An electron and a positive particle of mass 0.5 around a nucleus of mass 4 in two dimensions: for which nuclear charges is there provably no bound state?

Particle 1, of charge 1 and mass 0.5, and an electron, particle 2, move in a plane around a nucleus of mass 4, particle 3, whose charge Z > 0 need not be whole. Masses are in units of the electron's. The distances of 1 and 2 from the nucleus are a and b, and from each other u. ∇ acts on the coordinates of all three, each scaled by the square root of its mass, and the centre of mass is at rest. E is the bottom of the spectrum. In units of 1/Z bohr and Z² hartree, with λ = 1/Z,
  H = −∇²/2 + V, with V = 1/a − 1/b − λ/u.
With electron 2 in its lowest orbital and particle 1 far away, the energy is E₀ = −8/5, so E ≤ E₀. The electron can also leave with particle 1, with energy −2λ²/3, which is below E₀ once λ > 1.550 (rounded up). The task is to prove that E = E₀, so that nothing lies below this threshold, for as large a λ as possible, and without a basis set. For λ just above 1 the far particle feels a net Coulomb attraction, which always binds it, so no proof can pass λ = 1. Variational calculations at six values of λ < 1 find no bound state (computed).

The configurations are |a − b| ≤ u ≤ a + b. The cosines of the triangle's angles at 1, 2 and 3 are c₁ = (a² + u² − b²)/(2au), c₂ = (b² + u² − a²)/(2bu) and c = (a² + b² − u²)/(2ab). It is enough to use functions of a, b and u. With Δ = ∇²,
  |∇a|² = 9/4, |∇b|² = 5/4, |∇u|² = 3, ∇a·∇b = c/4, ∇a·∇u = 2c₁, ∇b·∇u = c₂, Δa = 9/(4a), Δb = 5/(4b), Δu = 3/u.

The local energy of φ = exp(−S₀ − S) is
  W = Hφ/φ = V + Δ(S₀ + S)/2 − |∇(S₀ + S)|²/2.
For any state ψ, integration by parts gives ⟨ψ|H − W|ψ⟩ = ∫|∇ψ − ψ∇φ/φ|²/2 ≥ 0, so E ≥ inf W (Barta's inequality), and φ need not be normalizable. Here S must be finite inside the region. It may have cusps, but no kink across a surface, which would add a delta function to W. There is nothing to spare far away, so as a → ∞, φ must decay in b exactly as the orbital does, as exp(−8b/5). So fix S₀ = 8b/5, and allow only terms in S that do not disturb it. Write
  u(W − E₀) = M − λ,
where M does not depend on λ. Then E = E₀ whenever λ ≤ inf M. M is concave in the coefficients of S, so optimizing them is a convex problem with one constraint for each configuration, and only a few constraints are active. Adding a multiple of f to S changes M at the rate u(Δf/2 − ∇(S₀ + S)·∇f). It can raise the best bound by at most its coefficient times the sum of these rates, weighted by the active constraints' Lagrange multipliers. Limits are for ε → 0⁺. Where M diverges, the constraint is that its leading coefficient is not negative, and the rates are those of that coefficient. The rates use the printed coefficients. Multipliers and optimized values are only computed. The multipliers add up to 1, apart from those where M diverges, and negligible ones are left out. “Proved” means that M ≥ the bound, with its denominators cleared, was verified rigorously for all configurations by Bernstein subdivision. Proved bounds on M are rounded down, and the final limit on Z is rounded to the safe side.

Start with S = α ln(1 + a) + β ln(1 + u), for which
  M = u/a + 9αu/(8a(1 + a)) − 2αuc/(5(1 + a)) − 2αβuc₁/((1 + a)(1 + u)) − 9(α² + α)u/(8(1 + a)²) + 3β/(2(1 + u)) − 8βuc₂/(5(1 + u)) − 3(β² + β)u/(2(1 + u)²).
With β = 0 and α = −0.2, M ≥ 0 is proved, which covers no λ yet.
At the optimum, the active constraints are:
  (1) a = 1/ε, b = 1/ε + 1, u = 1 (both far away, in line on the same side of 3): M → −3β²/8 − 17β/40, multiplier 0.78
  (2) a = 1 + ε, b = 1, u = ε (particles 1 and 2 together): M → 3β/2, multiplier 0.22
Constraint (1) lies on a = 1/ε, b = 1/ε + ℓ, u = ℓ for some ℓ, where
  M → 3β/(2(1 + ℓ)) − 8βℓ/(5(1 + ℓ)) − 3(β² + β)ℓ/(2(1 + ℓ)²).

Each new term comes from a scan of simple ones, whose constants, like that in the starting S, are sized from a computed bound state of a related system. Every candidate in turn is added, with all the coefficients roughly optimized, and one is picked by how much it narrows the gap to λ = 1, with a penalty for a long Δf. The other candidates shown are sampled afterwards, favouring those that gain, but leaving out any that beat it or nearly tie. Pairs of the candidates shown are tried too, though some may be skipped. A pair is kept only if it looks clearly better than those tried that include the term picked and have no tiny coefficient. The search also tries dropping a term that it added earlier, or changing any constant in it. These tries are reported only when they are adopted.

Round 1. About 100 candidates are tried for a term γf, including these:
  f = (a − b)²/((0.5 + a + b)(0.5 + u)). It makes εM → −20γ/27 at a = 1 + ε, b = ε, u = 1, so γ ≤ 0.
  f = b²/(a + b), Δf = 5/(a + b) − 9b²/(4a(a + b)²) − b(25 + 4c)/(4(a + b)²) + b²(7 + c)/(a + b)³. It makes εM → −16γ/5 − 15γ²/16 at a = 1/ε, b = 1/ε, u = 2/ε, so γ ≤ 0.
  f = b³/(0.5 + a + b)², Δf = 45b/(4(0.5 + a + b)²) − 9b³/(2a(0.5 + a + b)³) − b²(35 + 6c)/(2(0.5 + a + b)³) + 3b³(7 + c)/(0.5 + a + b)⁴. It makes εM → −11γ/5 − 33γ²/64 at a = 1/ε, b = 1/ε, u = 2/ε, so γ ≤ 0.
  f = (a − b)²/((2 + a + b)(2 + u)). It makes εM → −35γ/216 at a = 1 + ε, b = ε, u = 1, so γ ≤ 0.
  f = b²/(1 + a + u), Δf = 5/(1 + a + u) − 9b²/(4a(1 + a + u)²) − 3b²/(u(1 + a + u)²) − b(c + 4c₂)/(1 + a + u)² + b²(21 + 16c₁)/(2(1 + a + u)³). It makes εM → −12γ/5 − 181γ²/324 at a = 1/ε, b = 1/ε, u = 2/ε, so γ ≤ 0.
The rates are left out, because not all their weighted sums are reliable.
With all the coefficients optimized again:
  f | best γ | bound
  (a − b)²/((0.5 + a + b)(0.5 + u)) | no gain (meaning under about 1% of what is left to gain)
  b²/(a + b) | −0.27 | 0.21
  b³/(0.5 + a + b)² | −0.26 | 0.14
  (a − b)²/((2 + a + b)(2 + u)) | no gain
  b²/(1 + a + u) | −0.19 | 0.48
Keep b²/(1 + a + u), so that S = α ln(1 + a) + β ln(1 + u) + γb²/(1 + a + u).
With γ = −0.2, β = 0.31 and α = 0.9, M ≥ 0.46 is proved, which covers λ ≤ 0.46.
At the optimum, the active constraints are:
  (1) a = ε, b = ε + ε², u = ε² (both at 3, in line on the same side of 3): M → 3β/2, multiplier 0.46
  (2) a = 4, b = ε, u = 4 + ε (particle 2 at 3, in line on opposite sides of 3): M → −0.18α² − 0.32αβ − 0.24β² + 0.365α − 1.22β + 10γ/9 + 1, multiplier 0.39
  (3) a = 1/ε, b = 1/ε + 0.7, u = 0.7 (both far away, in line on the same side of 3): M → −105β²/289 − 7βγ/17 − 7γ²/16 − 202β/1445 − 29γ/10, multiplier 0.15
Constraint (2) lies on a = ℓ, b = ε, u = ε + ℓ for some ℓ, where
  M → 1 + 5γℓ/(2(1 + 2ℓ)) + 3(3α + 4β)/(8(1 + ℓ)) + 2(α − 4β)ℓ/(5(1 + ℓ)) − (11α² + 27α + 36β)ℓ/(24(1 + ℓ)²) − 3ℓ(2α/(3(1 + ℓ)) + β/(1 + ℓ))²/2.

Round 2. About 100 candidates are tried for a term δf, including these:
  f = (a² + b² − u²)/(2 + a + b)², Δf = 2/(2 + a + b)² − 9(a² + b² − u²)/(2a(2 + a + b)³) − 5(a² + b² − u²)/(2b(2 + a + b)³) − 2a(9 + c)/(2 + a + b)³ − 2b(5 + c)/(2 + a + b)³ + 8u(2c₁ + c₂)/(2 + a + b)³ + 3(7 + c)(a² + b² − u²)/(2 + a + b)⁴.
  f = b³/(a + b)², Δf = 45b/(4(a + b)²) − 9b³/(2a(a + b)³) − b²(35 + 6c)/(2(a + b)³) + 3b³(7 + c)/(a + b)⁴.
  f = ab/(0.5 + a + b)³, Δf = 5a/(4b(0.5 + a + b)³) + 9b/(4a(0.5 + a + b)³) + c/(2(0.5 + a + b)³) − 3a(15 + 2c)/(4(0.5 + a + b)⁴) − 3b(27 + 2c)/(4(0.5 + a + b)⁴) + 6ab(7 + c)/(0.5 + a + b)⁵. It makes εM → 5δ/27 at a = 1 + ε, b = ε, u = 1, so δ ≥ 0.
  f = ln(5 + u), Δf = 3/(u(5 + u)) − 3/(5 + u)².
  f = b²/(0.5 + a + b), Δf = 5/(0.5 + a + b) − 9b²/(4a(0.5 + a + b)²) − b(25 + 4c)/(4(0.5 + a + b)²) + b²(7 + c)/(0.5 + a + b)³.
  f = u²/(2 + a + b)², Δf = 12/(2 + a + b)² − 9u²/(2a(2 + a + b)³) − 5u²/(2b(2 + a + b)³) − 8u(2c₁ + c₂)/(2 + a + b)³ + 3u²(7 + c)/(2 + a + b)⁴. It makes εM → −5δ/108 at a = 1 + ε, b = ε, u = 1, so on its own it needs δ ≤ 0.
With all the coefficients optimized again:
  f | rates at (1), (2), (3) | weighted sum | best δ | bound
  (a² + b² − u²)/(2 + a + b)² | 0, 2.4, 0 | 0.94 | 0.18 | 0.61
  b³/(a + b)² | 0, 0, −0.68 | −0.10 | −0.37 | 0.51
  ab/(0.5 + a + b)³ | 0, +∞, 0 | +∞ | 1.0 | 0.51
  ln(5 + u) | 0.3, −0.86, −0.0083 | −0.20 | −0.49 | 0.54
  b²/(0.5 + a + b) | 0, 2.2, −1.0 | 0.71 | 0.28 | 0.58
  u²/(2 + a + b)² | 0, −∞, 0 | −∞ | −0.17 | 0.65
Some of their pairs, including the one that looked best, as δf + ηg:
  f | g | best δ, η | bound
  ln(5 + u) | u²/(2 + a + b)² | 0.040, −0.17 | 0.65
  b³/(a + b)² | b²/(0.5 + a + b) | 0.16, 0.32 | 0.58
  (a² + b² − u²)/(2 + a + b)² | b²/(0.5 + a + b) | 0.28, 0.23 | 0.73
  b²/(0.5 + a + b) | u²/(2 + a + b)² | 0.18, −0.16 | 0.68
Keep (a² + b² − u²)/(2 + a + b)² and b²/(0.5 + a + b), so that S = α ln(1 + a) + β ln(1 + u) + γb²/(1 + a + u) + δ(a² + b² − u²)/(2 + a + b)² + ηb²/(0.5 + a + b).
With η = 0.23, δ = 0.3, γ = −0.53, β = 0.56 and α = −0.3, M ≥ 0.72 is proved, which covers λ ≤ 0.72.
At the optimum, the active constraints are:
  (1) a = 1.34, b = 1.31, u = 0.51 (22° apart as seen from 3): multiplier 0.84
  (2) a = 1.6, b = ε, u = 1.6 + ε (particle 2 at 3, in line on opposite sides of 3): multiplier 0.11
  (3) a = 1/ε + 1.2, b = 1/ε, u = 1.2 (both far away, in line on the same side of 3): M → −45β²/121 + 42βγ/11 + 15βη/22 − 10.35γ² − 4.05γη − 0.45η² + 1431β/1210 − 7.74γ − 1.68η, multiplier 0.04
  (4) a = 1/ε + ε, b = ε, u = 1/ε (particle 2 at 3, particle 1 far away, in line on the same side of 3): M → −2α/5 + 8β/5 + 5γ/4 − 4δ + 5η/2 + 1, multiplier 0.01
Constraint (3) lies on a = 1/ε + ℓ, b = 1/ε, u = ℓ for some ℓ, where
  M → −3γ/2 − (624γ + 168η + 55(γ + 0.5η)²)ℓ/120 + 3β/(2(1 + ℓ)) + 8βℓ/(5(1 + ℓ)) − 3βℓ/(2(1 + ℓ)²) − 3ℓ(7γ/3 + 5η/12 − β/(1 + ℓ))²/2.

Round 3. About 90 candidates are tried for a term ζf, including these:
  f = b²/(1 + a + b + u), Δf = 5/(1 + a + b + u) − 9b²/(4a(1 + a + b + u)²) − 3b²/(u(1 + a + b + u)²) − b(25 + 4c + 16c₂)/(4(1 + a + b + u)²) + b²(13 + c + 8c₁ + 4c₂)/(1 + a + b + u)³.
  f = u²/(0.5 + a + b)², Δf = 12/(0.5 + a + b)² − 9u²/(2a(0.5 + a + b)³) − 5u²/(2b(0.5 + a + b)³) − 8u(2c₁ + c₂)/(0.5 + a + b)³ + 3u²(7 + c)/(0.5 + a + b)⁴. It makes εM → −10ζ/27 at a = 1 + ε, b = ε, u = 1, so ζ ≤ 0.
  f = u/(0.5 + a + b), Δf = 3/(u(0.5 + a + b)) − 2(2c₁ + c₂)/(0.5 + a + b)² − 9u/(4a(0.5 + a + b)²) − 5u/(4b(0.5 + a + b)²) + u(7 + c)/(0.5 + a + b)³. It makes εM → −5ζ/18 at a = 1 + ε, b = ε, u = 1, so ζ ≤ 0.
  f = ab/(2 + a + b)², Δf = 5a/(4b(2 + a + b)²) + 9b/(4a(2 + a + b)²) + c/(2(2 + a + b)²) − a(15 + 2c)/(2(2 + a + b)³) − b(27 + 2c)/(2(2 + a + b)³) + 3ab(7 + c)/(2 + a + b)⁴. It makes εM → 5ζ/72 at a = 1 + ε, b = ε, u = 1, so ζ ≥ 0.
With all the coefficients optimized again:
  f | rates at (1), (2), (3), (4) | weighted sum | best ζ | bound
  b²/(1 + a + b + u) | −0.28, 0.95, 1.0, 1.3 | −0.078 | −1.1 | 0.798
  u²/(0.5 + a + b)² | 0.23, −∞, 0, −∞ | −∞ | −0.034 | 0.742
  u/(0.5 + a + b) | 0.24, −∞, 0, −∞ | −∞ | −0.038 | 0.738
  ab/(2 + a + b)² | −0.036, +∞, 0, +∞ | +∞ | 0.052 | 0.735
Keep b²/(1 + a + b + u), so that S = α ln(1 + a) + β ln(1 + u) + γb²/(1 + a + u) + δ(a² + b² − u²)/(2 + a + b)² + ηb²/(0.5 + a + b) + ζb²/(1 + a + b + u).
With ζ = −1.1, η = 0.7, δ = 0.3, γ = −0.31, β = 0.56 and α = −0.28, M ≥ 0.79 is proved, which covers λ ≤ 0.79.
At the optimum, the active constraints are:
  (1) a = 1.12, b = 0.97, u = 0.55 (29° apart as seen from 3): multiplier 0.79
  (2) a = 1.6, b = ε, u = 1.6 + ε (particle 2 at 3, in line on opposite sides of 3): multiplier 0.13
  (3) a = 2.53, b = 0.5, u = 2.73 (108° apart as seen from 3): multiplier 0.05
  (4) a = 1/ε + ε, b = ε, u = 1/ε (particle 2 at 3, particle 1 far away, in line on the same side of 3): M → −2α/5 + 8β/5 + 5γ/4 − 4δ + 5ζ/4 + 5η/2 + 1, multiplier 0.03
  (5) a = 1/ε, b = 1/ε² + 1/ε, u = 1/ε² (both far away, in line on the same side of 3): ε²M → −5γ²/8 − 5γζ/8 − γη − 5ζ²/32 − ζη/2 − 3η²/2 − 2γ − ζ − 8η/5, multiplier 0.057

Round 4. About 90 candidates are tried for a term κf, including these:
  f = b/(5 + a + b), Δf = 5/(4b(5 + a + b)) − (15 + 2c)/(4(5 + a + b)²) − 9b/(4a(5 + a + b)²) + b(7 + c)/(5 + a + b)³. It makes εM → 5κ/48 at a = 1 + ε, b = ε, u = 1, so κ ≥ 0.
  f = (a − b)²/(5 + u)², Δf = 9(a − b)/(2a(5 + u)²) − 5(a − b)/(2b(5 + u)²) + (7 − c)/(5 + u)² − 6(a − b)²/(u(5 + u)³) + 8(a − b)(c₂ − 2c₁)/(5 + u)³ + 18(a − b)²/(5 + u)⁴. It makes εM → −5κ/144 at a = 1 + ε, b = ε, u = 1, so κ ≤ 0.
  f = b³/(5 + a + b)², Δf = 45b/(4(5 + a + b)²) − 9b³/(2a(5 + a + b)³) − b²(35 + 6c)/(2(5 + a + b)³) + 3b³(7 + c)/(5 + a + b)⁴.
  f = ln(10 + a² + b²), Δf = (140 + 4a² + 8b² + u²)/(10 + a² + b²)².
  f = a²b²/(0.5 + a + b)³, Δf = 5a²/(0.5 + a + b)³ + 9b²/(0.5 + a + b)³ + 2abc/(0.5 + a + b)³ − 3a²b(25 + 4c)/(4(0.5 + a + b)⁴) − 3ab²(45 + 4c)/(4(0.5 + a + b)⁴) + 6a²b²(7 + c)/(0.5 + a + b)⁵.
  f = ln(3 + a), Δf = 9/(4a(3 + a)) − 9/(4(3 + a)²).
  f = ab/((5 + a + b)(a + b)). It makes εM → 5κ/48 at a = 1 + ε, b = ε, u = 1, so κ ≥ 0.
With all the coefficients optimized again:
  f | rates at (1), (2), (3), (4), (5) | weighted sum | best κ | bound
  b/(5 + a + b) | −0.080, +∞, −0.30, +∞, 0 | +∞ | 0.013 | 0.801
  (a − b)²/(5 + u)² | 0.060, −∞, 0.37, −∞, 0 | −∞ | −0.027 | 0.803
  b³/(5 + a + b)² | 0.00083, 0, 0.046, 0, −4.1 | −0.23 | −0.081 | 0.811
  ln(10 + a² + b²) | 0.086, 0.85, 0.52, −0.8, 0 | 0.18 | 0.26 | 0.831
  a²b²/(0.5 + a + b)³ | −0.066, 1.1, −0.12, 2.5, 0 | 0.16 | 0.036 | 0.803
  ln(3 + a) | 0.024, 0.23, 0.11, −0.4, 0 | 0.042 | 1.0 | 0.824
  ab/((5 + a + b)(a + b)) | −0.046, +∞, −0.31, +∞, 0 | +∞ | 0.014 | 0.801
Keep ln(10 + a² + b²), so that S = α ln(1 + a) + β ln(1 + u) + γb²/(1 + a + u) + δ(a² + b² − u²)/(2 + a + b)² + ηb²/(0.5 + a + b) + ζb²/(1 + a + b + u) + κ ln(10 + a² + b²).
With κ = 0.3, ζ = −1.1, η = 0.68, δ = 0.23, γ = −0.32, β = 0.55 and α = −0.5, M ≥ 0.825 is proved, which covers λ ≤ 0.825.
At the optimum, the active constraints are:
  (1) a = 5.09, b = 0.8, u = 5.55 (121° apart as seen from 3): multiplier 0.51
  (2) a = ε, b = ε + ε², u = ε² (both at 3, in line on the same side of 3): M → 3β/2, multiplier 0.21
  (3) a = 1/ε + ε, b = ε, u = 1/ε (particle 2 at 3, particle 1 far away, in line on the same side of 3): M → −2α/5 + 8β/5 + 5γ/4 − 4δ + 5ζ/4 + 5η/2 − 4κ/5 + 1, multiplier 0.13
  (4) a = 1.21, b = 1.22, u = 0.53 (25° apart as seen from 3): multiplier 0.09
  (5) a = 1.1, b = ε, u = 1.1 + ε (particle 2 at 3, in line on opposite sides of 3): multiplier 0.06
  (6) a = 1/ε, b = 1/ε² + 1/ε, u = 1/ε² (both far away, in line on the same side of 3): ε²M → −5γ²/8 − 5γζ/8 − γη − 5ζ²/32 − ζη/2 − 3η²/2 − 2γ − ζ − 8η/5, multiplier 0.0048

Round 5. About 70 candidates are tried for a term νf, including these:
  f = 1/(1 + u), Δf = 6/(1 + u)³ − 3/(u(1 + u)²).
  f = abu/(2 + a + b)³. It makes εM → 5ν/216 at a = 1 + ε, b = ε, u = 1, so ν ≥ 0.
  f = b³/(0.5 + a + b)².
  f = 1/(0.5 + a + b), Δf = −9/(4a(0.5 + a + b)²) − 5/(4b(0.5 + a + b)²) + (7 + c)/(0.5 + a + b)³. It makes εM → −5ν/18 at a = 1 + ε, b = ε, u = 1, so ν ≤ 0.
  f = (a − b)²/((2 + a + b)(2 + u)). It makes εM → −35ν/216 at a = 1 + ε, b = ε, u = 1, so ν ≤ 0.
  f = 1/(5 + u), Δf = 6/(5 + u)³ − 3/(u(5 + u)²).
With all the coefficients optimized again:
  f | rates at (1), (2), (3), (4), (5), (6) | weighted sum | best ν | bound
  1/(1 + u) | 0.18, −1.5, 0, 0.21, 0.51, 0 | −0.17 | −0.091 | 0.839
  abu/(2 + a + b)³ | −0.43, 0, +∞, 0.0058, +∞, 0 | +∞ | 0.0093 | 0.835
  b³/(0.5 + a + b)² | 0.029, 0, 0, −0.12, 0, −3.9 | −0.015 | no gain
  1/(0.5 + a + b) | 0.20, 0, −0.63, 0.11, −∞, 0 | −∞ | no gain
  (a − b)²/((2 + a + b)(2 + u)) | 2.0, 0, −∞, 0.14, −∞, 0 | −∞ | −0.0032 | 0.835
  1/(5 + u) | 0.062, −0.06, 0, −0.0085, 0.033, 0 | 0.020 | 1.7 | 0.845
Keep 1/(5 + u), so that S = α ln(1 + a) + β ln(1 + u) + γb²/(1 + a + u) + δ(a² + b² − u²)/(2 + a + b)² + ηb²/(0.5 + a + b) + ζb²/(1 + a + b + u) + κ ln(10 + a² + b²) + ν/(5 + u).
With ν = 1.7, κ = 0.4, ζ = −1.3, η = 0.74, δ = 0.21, γ = −0.28, β = 0.63 and α = −0.46, M ≥ 0.841 is proved, which covers λ ≤ 0.841.
The search went further, but those steps are left out, as each gained little or was not proved.

In all, S = −0.46 ln(1 + a) + 0.63 ln(1 + u) − 0.28b²/(1 + a + u) + 0.21(a² + b² − u²)/(2 + a + b)² + 0.74b²/(0.5 + a + b) − 1.3b²/(1 + a + b + u) + 0.4 ln(10 + a² + b²) + 1.7/(5 + u)
proves that no such state lies below the threshold if Z ≥ 1.19.